Checking a proposed bound for a compass model in a field on a hexagon

Each site has a spin ½ with Pauli matrices X, Y, Z, and a string is a product of these. A bound on the lowest eigenvalue E₀ is claimed by adding the numbered lines. Is the proof sound, and is the claim true?
  (a) H = X₁X₂ + Z₁Z₆ + Y₂Y₃ + Z₃Z₄ + X₄X₅ + Y₅Y₆ − Y₁ − Y₂ − Y₃ − Y₄ − Y₅ − Y₆
    (1) Y₅Y₆ − Y₅ − Y₆ ≥ −1, as the strings commute, and their product keeps the three terms from all being negative
    (2) Y₂Y₃ − Y₂ − Y₃ ≥ −1, as one term is frustrated
    (3) −Y₁ + X₁X₂ + Z₁Z₆ ≥ −1, as when one string is ±1 the rest have mean 0
    (4) Z₃Z₄ − Y₄ + X₄X₅ ≥ −1, as when one string is ±1 the rest have mean 0
    Claim: E₀ ≥ −4
  (b) H = −Z₁Z₂ − X₁X₆ − X₂X₃ − Z₃Z₄ − X₄X₅ − Z₅Z₆ − Z₁ − Z₂ − Z₃ − Z₄ − Z₅ − Z₆
    (1) −Z₁ ≥ −1
    (2) −Z₁Z₂ ≥ −1
    (3) −Z₂ − X₂X₃ − Z₃ ≥ −√3, as these anticommute
    (4) −Z₄ ≥ −1
    (5) −Z₃Z₄ ≥ −1
    (6) −X₄X₅ − Z₅ ≥ −√2, as these anticommute
    (7) −X₁X₆ − Z₅Z₆ ≥ −√2, as these anticommute
    (8) −Z₆ ≥ −1
    Claim: E₀ ≥ −5 − 2√2 − √3

Proved bounds are rounded outwards (lower ones down, upper ones up). Percentages come from the rounded numbers as printed.

(a) Line by line:
(1) (Y₅Y₆)(−Y₅) = −Y₆, so when the first two terms are negative the third is positive. The cheapest term to give up leaves −1.
(2) (Y₂Y₃)(−Y₂) = −Y₃, so when the first two terms are negative the third is positive. The cheapest term to give up leaves −1.
(3) (−Y₁ + X₁X₂ + Z₁Z₆)² = 3, so the minimum is −√3, not −1. It is reached where no one string is ±1.
(4) (Z₃Z₄ − Y₄ + X₄X₅)² = 3, so the minimum is −√3, not −1. It is reached where no one string is ±1.
The left sides add up to H. With lines (3) and (4) corrected, the argument proves only E₀ ≥ −1 − 1 − √3 − √3 = −2 − 2√3 ≥ −5.4642, against the claimed −4.

For an upper bound, take these blocks side by side (unnormalized, with Z = 1 on ↑):
  3|↑↑↑⟩ + 5i|↑↑↓⟩ + i|↑↓↑⟩ − 3|↑↓↓⟩ + 3i|↓↑↑⟩ − |↓↑↓⟩ − 5|↓↓↑⟩ − 3i|↓↓↓⟩ on sites 1, 2 and 6, with ⟨Y₁⟩ = 7/11, ⟨Y₂⟩ = ⟨Y₆⟩ = 9/11, ⟨X₁X₂⟩ = ⟨Z₁Z₆⟩ = −6/11
  3|↑↑↑⟩ + i|↑↑↓⟩ + 3i|↑↓↑⟩ − 5|↑↓↓⟩ + 5i|↓↑↑⟩ − 3|↓↑↓⟩ − |↓↓↑⟩ − 3i|↓↓↓⟩ on sites 3, 4 and 5, with ⟨Y₃⟩ = ⟨Y₅⟩ = 9/11, ⟨Y₄⟩ = 7/11, ⟨Z₃Z₄⟩ = ⟨X₄X₅⟩ = −6/11
A term's mean is the product of its parts' means in the blocks. This gives ⟨H⟩ = −6/11 − 6/11 + (9/11)·(9/11) − 6/11 − 6/11 + (9/11)·(9/11) − 7/11 − 9/11 − 9/11 − 7/11 − 9/11 − 9/11 = −652/121 ≤ −5.3884. That is below the claimed bound, so the claim is false.

Hence −5.4642 ≤ E₀ ≤ −5.3884, a gap of 1.4% of the trial energy's depth below the spectrum's mean (at 0). Numerically (uncertified) E₀ ≈ −5.4142, so the lower bound has 66% of the slack.

(b) Line by line:
(1) (−Z₁)² = 1, so the minimum is −1.
(2) (−Z₁Z₂)² = 1, so the minimum is −1.
(3) Z₂ and Z₃ commute, and leave the cross term 2(−Z₂)(−Z₃) = 2Z₂Z₃. The square is 3 + 2Z₂Z₃, so the minimum is −√5, not −√3.
(4) (−Z₄)² = 1, so the minimum is −1.
(5) (−Z₃Z₄)² = 1, so the minimum is −1.
(6) (−X₄X₅ − Z₅)² = 2, so the minimum is −√2.
(7) (−X₁X₆ − Z₅Z₆)² = 2, so the minimum is −√2.
(8) (−Z₆)² = 1, so the minimum is −1.
The left sides add up to H. With line (3) corrected, the argument proves only E₀ ≥ −1 − 1 − √5 − 1 − 1 − √2 − √2 − 1 = −5 − 2√2 − √5 ≥ −10.0645, against the claimed −5 − 2√2 − √3 ≈ −9.5605.

For an upper bound, take these blocks side by side:
  7|↑↑⟩ + |↓↓⟩ on sites 1 and 6, with ⟨Z₁⟩ = ⟨Z₆⟩ = 24/25, ⟨X₁X₆⟩ = 7/25
  7|↑↑⟩ + |↓↓⟩ on sites 2 and 3, with ⟨Z₂⟩ = ⟨Z₃⟩ = 24/25, ⟨X₂X₃⟩ = 7/25
  7|↑↑⟩ + |↓↓⟩ on sites 4 and 5, with ⟨Z₄⟩ = ⟨Z₅⟩ = 24/25, ⟨X₄X₅⟩ = 7/25
This gives ⟨H⟩ = −(24/25)·(24/25) − 7/25 − 7/25 − (24/25)·(24/25) − 7/25 − (24/25)·(24/25) − 24/25 − 24/25 − 24/25 − 24/25 − 24/25 − 24/25 = −9.3648. That does not contradict the claim.

On any set of mutually anticommuting strings P, Σ⟨P⟩² ≤ 1, because the operator Σ⟨P⟩P has the mean Σ⟨P⟩² and squares to that same number. These inequalities can be added with weights. The weighted sets
  1 × {Z₁Z₂, X₂X₃}
  1 × {X₂X₃, Z₂}
  1 × {X₂X₃, Z₃}
  1 × {Z₃Z₄, X₄X₅}
  1 × {X₄X₅, Z₄}
  1 × {X₄X₅, Z₅}
  1 × {X₁X₆, Z₁}
  1 × {X₁X₆, Z₆}
  1 × {X₁X₆, Z₅Z₆}
add up to ⟨Z₁Z₂⟩² + 3⟨X₁X₆⟩² + 3⟨X₂X₃⟩² + ⟨Z₃Z₄⟩² + 3⟨X₄X₅⟩² + ⟨Z₅Z₆⟩² + ⟨Z₁⟩² + ⟨Z₂⟩² + ⟨Z₃⟩² + ⟨Z₄⟩² + ⟨Z₅⟩² + ⟨Z₆⟩² ≤ 9. By Cauchy–Schwarz, with each squared coupling divided by its coefficient in that sum,
  ⟨H⟩² ≤ 9·(1 + 1/3 + 1/3 + 1 + 1/3 + 1 + 1 + 1 + 1 + 1 + 1 + 1) = 90,
so E₀ ≥ −3√10 ≥ −9.4869. The claim is true, though its proof was not sound.

Hence −9.4869 ≤ E₀ ≤ −9.3648, a gap of 1.3% of the trial energy's depth below the spectrum's mean (at 0). Numerically E₀ ≈ −9.3730, so the lower bound has 93% of the slack.